Electrons at fillings 2/11, 2/7 and 3/7 of a Landau level that is 90% n = 1 and 10% n = 0, with Rytova–Keldysh screening

Spin-polarized electrons on the infinite plane are confined to a Landau level that is 90% n = 1 and 10% n = 0, with ν particles per flux quantum. Lengths are in magnetic lengths ℓ, and energies in e²/ℓ. The sheet is polarizable, with screening length 8. The pair potential is v(r) = ∫₀^∞ exp(−z) dz/√(r² + 64z²), with transform v̂(k) = 2π/(k(1 + 8k)). The level's form factor is F = 1 − (9/20)x, with x = k². We bound ε, the least interaction energy per particle less the uniform mean field, in this projected model.

Bounds are rounded outwards: lower ones and their terms down, and upper ones (the trial states' energies) up. Gaps and percentages come from the printed numbers.

The guiding centres Rⱼ have a structure factor s = ⟨|Σⱼ exp(ik·Rⱼ)|²⟩/N ≥ 0, averaged over angles and without the mean density's peak. Write x = k² and [f] = ∫s f exp(−x/2) dx. A particle has on average aₘ = 2ν − 2(−1)ᵐ + [Lₘ] ≥ 0 partners of relative angular momentum m, with Laguerre's Lₘ(x). The statistics make aₘ = 0 for even m. With U = (1 − (9/20)x)² v̂/(4π), ε = ε₀ + [U]/2, where ε₀ = −½∫U exp(−x/2) dx = −0.11612, rounded down. Since s ≥ 0, any W ≤ U has [W] ≤ [U]. A certificate is a W whose moment the constraints bound from below. Interval arithmetic proves each inequality for all x > 0.

Those are the pair constraints. For three-fermion operators O, ⟨O†O + OO†⟩ ≥ 0 gives matrix conditions on the same unknowns. T2 is for a pair with odd m and a hole with angular momentum j about it, up to some m + j. Its diagonal is aₘ/4 + [ψ] ≥ 1, where ψ = 2(i!/(i + l)!) xˡ Lᵢ⁽ˡ⁾(x)² exp(−x/2), i = min(m, j) and l = |m − j|. T1 is for three particles, up to some total angular momentum, and starts with 3a₁ + a₃ ≥ 16 − 16/(3ν).

ν = 2/11.
W = 0.0244L₀ + 0.0136L₁ + 0.0112L₂ + 0.005L₃ + 0.0019L₄ + 0.0006L₅ = 0.0567 − 0.0616x + 0.0436x²/2 − 0.0186x³/6 + 0.0049x⁴/24 − 0.0006x⁵/120 ≤ U

x | 0.5 | 1 | 1.4 | 2 | 4 | 5.4 | 7 | 10
U | 0.06380 | 0.01681 | 0.00553 | 0.00029 | 0.00941 | 0.02246 | 0.03941 | 0.07365
W | 0.03098 | 0.01400 | 0.00544 | −0.00099 | 0.00785 | 0.02226 | 0.03657 | 0.06237

So [W] = 0.0366 − 0.1134ν + 0.0136a₁ + 0.005a₃ + 0.0006a₅, and ε ≥ −0.11612 + 0.00799 = −0.10813.

ν = 2/7.
W = 0.01051L₀ + 0.00427L₁ + 0.00562L₂ + 0.00178L₃ + 0.00043L₄ + 0.00006L₅ = 0.02267 − 0.02287x + 0.01414x²/2 − 0.0041x³/6 + 0.00073x⁴/24 − 0.00006x⁵/120 ≤ U

x | 0.5 | 1 | 2.2 | 4 | 7.8 | 10 | 15 | 20.1
U | 0.06380 | 0.01681 | 3×10⁻⁶ | 0.00941 | 0.04832 | 0.07365 | 0.1335 | 0.1958
W | 0.01292 | 0.00622 | −0.00001 | 0.00785 | 0.04830 | 0.07180 | 0.1243 | 0.1946

So [W] = 0.0209 − 0.04534ν + 0.00427a₁ + 0.00178a₃ + 0.00006a₅, and ε ≥ −0.11612 + 0.00397 = −0.11215.

ν = 3/7. Use T2 for m = 1 and j = 2, with ψ = x(2 − x)² exp(−x/2). The optimum with pair constraints alone violates it, with a₁/4 + [ψ] = 0.694.
W = 0.00484L₀ + 0.0017L₁ + 0.00291L₂ + 0.00037L₃ + 0.00236ψ = 0.00982 − 0.00863x + 0.00402x²/2 − 0.00037x³/6 + 0.00236ψ ≤ U

x | 0.5 | 1 | 2.3 | 4 | 7.4 | 11.3 | 15
U | 0.06380 | 0.01681 | 0.00003 | 0.00941 | 0.04384 | 0.08899 | 0.1335
W | 0.00807 | 0.00457 | 0.00001 | 0.00862 | 0.04363 | 0.08809 | 0.1278

So [W] ≥ 0.00661 + 0.00236(a₁/4 + [ψ] − 1) + 0.00037(3a₁ + a₃ − 32/9), and ε ≥ −0.11612 + 0.00330 = −0.11282.

Upper bounds come from Hartree–Fock states. Uniform occupation gives νε₀, and each density wave adds its direct energy less its exchange.

State | ν = 2/11 | ν = 2/7 | ν = 3/7
uniform occupation | −0.0211 | −0.0331 | −0.0497
stripes | −0.0923 (period 6) | −0.0987 (period 5.4) | −0.1037 (period 5.1)
triangular Wigner crystal | −0.1031 | −0.1055 | −0.1063
triangular crystal of 2-particle bubbles | −0.0908 | −0.1017 | −0.1065
triangular crystal of 3-particle bubbles | – | −0.0932 | −0.1041

Optimized lower bounds follow, first from the pair constraints up to a given m, and last with one group of them left out.

Constraints | ν = 2/11 | ν = 2/7 | ν = 3/7 | Time
s ≥ 0 alone | −0.1162 | −0.1162 | −0.1162 | –
m ≤ 1 | −0.1162 | −0.1162 | −0.1162 | 0.07 s
m ≤ 3 | −0.1100 | −0.1124 | −0.1135 | 0.09 s
m ≤ 5 | −0.1081 | −0.1122 | −0.1135 | 0.08 s
m ≤ 7 | −0.1075 | −0.1121 | −0.1135 | 0.1 s
m ≤ 11 | −0.1075 | −0.1120 | −0.1134 | 0.1 s
m ≤ 15 | −0.1075 | −0.1120 | −0.1134 | 0.2 s
m ≤ 19 | −0.1074 | −0.1120 | −0.1134 | 0.2 s
pairs and T1 to 15 | −0.1074 | −0.1120 | −0.1125 | 0.3 s
pairs and T2 to 4 | −0.1074 | −0.1120 | −0.1129 | 0.2 s
pairs and T2 to 10 | −0.1074 | −0.1111 | −0.1122 | 0.4 s
pairs and T1 to 15 and T2 to 16 | −0.1073 | −0.1105 | −0.1117 | 1.8 s
m ≤ 19 without the statistics' zeros | −0.1075 | −0.1121 | −0.1135 | –
m ≤ 19 without aₘ ≥ 0 | −0.1121 | −0.1127 | −0.1134 | –

With gaps relative to the best trial state's gain over uniform occupation:
At ν = 2/11, −0.1073 ≤ ε ≤ −0.1031 (5.1%); T1 and T2 close 2.3% of the gap that pairs leave.
At ν = 2/7, −0.1105 ≤ ε ≤ −0.1055 (6.9%); T1 and T2 close 23% of the gap that pairs leave.
At ν = 3/7, −0.1117 ≤ ε ≤ −0.1065 (9.2%); T1 and T2 close 25% of the gap that pairs leave.

The first amplitudes at the relaxations' optima are uncertified, and 0 means under 0.0005.

m | 1 | 3 | 5 | 7
pseudopotential Vₘ | 0.186 | 0.156 | 0.136 | 0.123
ν = 2/11: aₘ with pair constraints | 0 | 0 | 0 | 0
with T1 and T2 | 0 | 0 | 0 | 0.58
in the best trial state | 0.01 | 0.09 | 0.46 | 1.09
ν = 2/7: aₘ with pair constraints | 0 | 0 | 2.73 | 3.58
with T1 and T2 | 0 | 0.66 | 2.24 | 0.96
in the best trial state | 0.13 | 0.89 | 1.81 | 1.74
ν = 3/7: aₘ with pair constraints | 0.88 | 0 | 5.19 | 1.67
with T1 and T2 | 0.69 | 1.60 | 2.51 | 1.47
in the best trial state | 1.21 | 1.09 | 1.87 | 2.22